30 free fermions in a floor plan of nine rectangles

· A · ·
B C D E
F · G ·
H · I ·

The lettered columns are 1, 1, 2 and 3 wide, and the rows, from the top, 3, 2, 1 and 2 high. Spinless fermions fill the lowest 30 levels λₙ of the continuum −∇² in their union, which has hard walls. Bound each level and the total energy. Which level is sin πx sin πy?

Bounds are rounded outwards (lower ones down, upper ones up). Gaps and percentages come from the printed bounds.

With area 26, the Li–Yau bound on the sum is 2π×30²/26 ≥ 217.4. Cutting the region into rectangles, and freeing each side that isn't entirely wall, lowers every level. A rectangle's levels are π² times the sum of (half-waves/length)² along x and y:

piece | size | hard on | levels/π²
A | 1×3 | left, right, top | 1 + (1/6)² = 37/36; 1 + (1/2)² = 5/4; too high: 1 + (5/6)² = 61/36
BC | 2×2 | left | (1/4)² + 0 = 1/16; (1/4)² + (1/2)² = 5/16; (3/4)² + 0 = 9/16; (3/4)² + (1/2)² = 13/16; (1/4)² + 1 = 17/16; (3/4)² + 1 = 25/16; (5/4)² + 0 = 25/16; too high: (5/4)² + (1/2)² = 29/16
D | 2×2 | top | 0 + (1/4)² = 1/16; (1/2)² + (1/4)² = 5/16; 0 + (3/4)² = 9/16; (1/2)² + (3/4)² = 13/16; 1 + (1/4)² = 17/16; 0 + (5/4)² = 25/16; 1 + (3/4)² = 25/16; too high: (1/2)² + (5/4)² = 29/16
E | 3×2 | right, bottom, top | (1/6)² + (1/2)² = 5/18; (1/2)² + (1/2)² = 1/2; (5/6)² + (1/2)² = 17/18; (1/6)² + 1 = 37/36; (1/2)² + 1 = 5/4; (7/6)² + (1/2)² = 29/18; too high: (5/6)² + 1 = 61/36
FH | 1×3 | left, right, bottom | 1 + (1/6)² = 37/36; 1 + (1/2)² = 5/4; too high: 1 + (5/6)² = 61/36
GI | 2×3 | left, right, bottom | (1/2)² + (1/6)² = 5/18; (1/2)² + (1/2)² = 1/2; (1/2)² + (5/6)² = 17/18; 1 + (1/6)² = 37/36; 1 + (1/2)² = 5/4; (1/2)² + (7/6)² = 29/18; too high: 1 + (5/6)² = 61/36

Hard partitions raise every level:

piece | size | levels/π²
A, FH | 1×3 | 1 + (1/3)² = 10/9; 1 + (2/3)² = 13/9; 1 + 1 = 2; too high: 1 + (4/3)² = 25/9
BCDE | 7×2 | (1/7)² + (1/2)² = 53/196; (2/7)² + (1/2)² = 65/196; (3/7)² + (1/2)² = 85/196; (4/7)² + (1/2)² = 113/196; (5/7)² + (1/2)² = 149/196; (6/7)² + (1/2)² = 193/196; (1/7)² + 1 = 50/49; (2/7)² + 1 = 53/49; (3/7)² + 1 = 58/49; 1 + (1/2)² = 5/4; (4/7)² + 1 = 65/49; (5/7)² + 1 = 74/49; (8/7)² + (1/2)² = 305/196; (6/7)² + 1 = 85/49; (9/7)² + (1/2)² = 373/196; 1 + 1 = 2; (1/7)² + (3/2)² = 445/196; too high: (10/7)² + (1/2)² = 449/196
GI | 2×3 | (1/2)² + (1/3)² = 13/36; (1/2)² + (2/3)² = 25/36; 1 + (1/3)² = 10/9; (1/2)² + 1 = 5/4; 1 + (2/3)² = 13/9; 1 + 1 = 2; (1/2)² + (4/3)² = 73/36; too high: (3/2)² + (1/3)² = 85/36

Crouzeix–Raviart levels μₙ on triangles of diameter at most h give 1/λₙ ≤ 1/μₙ + (0.1893h)² (Liu). This proves λ₃₄ ≥ 22.1, which lets the Lehmann–Goerisch method turn 33 piecewise polynomial Ritz functions into lower bounds. Level by level, there are four lower bounds and two upper ones:

n | ≥ cut | ≥ enclosing 7×8 box | ≥ Liu | ≥ Lehmann | ≤ Ritz | ≤ partitioned
1 | 0.61 | 0.35 | 1.95 | 1.9765 | 1.9766 | 2.67
2 | 0.61 | 0.81 | 3.06 | 3.0815 | 3.0816 | 3.28
3 | 2.74 | 0.95 | 3.23 | 3.2513 | 3.2514 | 3.57
4 | 2.74 | 1.42 | 3.90 | 3.9323 | 3.9324 | 4.29
5 | 3.08 | 1.58 | 5.12 | 5.1610 | 5.1611 | 5.70
6 | 3.08 | 1.96 | 5.74 | 5.7865 | 5.7866 | 6.86
7 | 4.93 | 2.19 | 7.09 | 7.1622 | 7.1624 | 7.51
8 | 4.93 | 2.42 | 7.89 | 8.0028 | 8.0030 | 9.72
9 | 5.55 | 2.66 | 8.51 | 8.6500 | 8.6502 | 10.08
10 | 5.55 | 3.20 | 9.56 | 9.6759 | 9.6760 | 10.68
11 | 8.01 | 3.27 | 10.04 | 10.1756 | 10.1758 | 10.97
12 | 8.01 | 3.37 | 10.39 | 10.5199 | 10.5201 | 10.97
13 | 9.32 | 3.83 | 10.57 | 10.6847 | 10.6849 | 10.97
14 | 9.32 | 4.05 | 10.84 | 10.9601 | 10.9603 | 11.69
15 | 10.14 | 4.28 | 11.43 | 11.5745 | 11.5746 | 12.34
16 | 10.14 | 4.61 | 11.59 | 11.7567 | 11.7569 | 12.34
17 | 10.14 | 4.66 | 11.95 | 12.1038 | 12.1039 | 13.10
18 | 10.14 | 5.18 | 12.38 | 12.5613 | 12.5614 | 14.26
19 | 10.48 | 5.65 | 13.21 | 13.3948 | 13.3950 | 14.26
20 | 10.48 | 5.66 | 13.58 | 13.7647 | 13.7649 | 14.26
21 | 12.33 | 5.69 | 14.20 | 14.4256 | 14.4259 | 14.91
22 | 12.33 | 5.75 | 14.89 | 15.1312 | 15.1314 | 15.36
23 | 12.33 | 6.35 | 15.11 | 15.3559 | 15.3563 | 17.13
24 | 12.33 | 6.42 | 16.01 | 16.2743 | 16.2749 | 18.79
25 | 15.42 | 7.07 | 16.98 | 17.2944 | 17.2952 | 19.74
26 | 15.42 | 7.36 | 17.27 | 17.6135 | 17.6142 | 19.74
27 | 15.42 | 7.40 | 17.51 | 17.8204 | 17.8223 | 19.74
28 | 15.42 | 7.50 | 18.40 | 18.7658 | 18.7673 | 19.74
29 | 15.90 | 7.75 | 19.37 | 19.7364 | 19.7396 | 20.02
30 | 15.90 | 7.86 | 20.15 | 20.6127 | 20.6200 | 22.41

Below, bracketing sums the cut and partitioned columns, and the finer Liu row and the last row sum theirs. The other rows are separate runs. Rows with a polynomial degree use Lehmann–Goerisch and Ritz, on meshes that are plain or graded towards the re-entrant corners. Liu's totals are compared with the last upper bound.

method | size | total ≥ | total ≤ | gap/upper | time
bracketing | 6 and 4 pieces | 272 | 378 | 28% | –
Liu, h = 0.56 | 572 edges | 282.3 | – | 19% | 0.2 s
Liu, h = 0.14 | 9632 edges | 341.9 | – | 1.5% | 3.0 s
degree 2 | 165 functions | no bound, as Ritz value 33 is 25.71 | 377.5 | – | 20 ms
degree 3 | 400 functions | no bound, as Ritz value 33 is 22.42 | 349.7 | – | 50 ms
degree 3, graded | 964 functions | no bound, as Ritz value 33 is 22.26 | 348.5 | – | 90 ms
degree 5, graded | 4376 functions | 347.206 | 347.227 | 0.0060% | 0.8 s

The function sin πx sin πy vanishes on every grid line, so 2π² = 19.739… is an exact level. Only the enclosure of λ₂₉ contains it, so it is that level, and simple. It has 26 nodal domains, where Courant's theorem allows 29.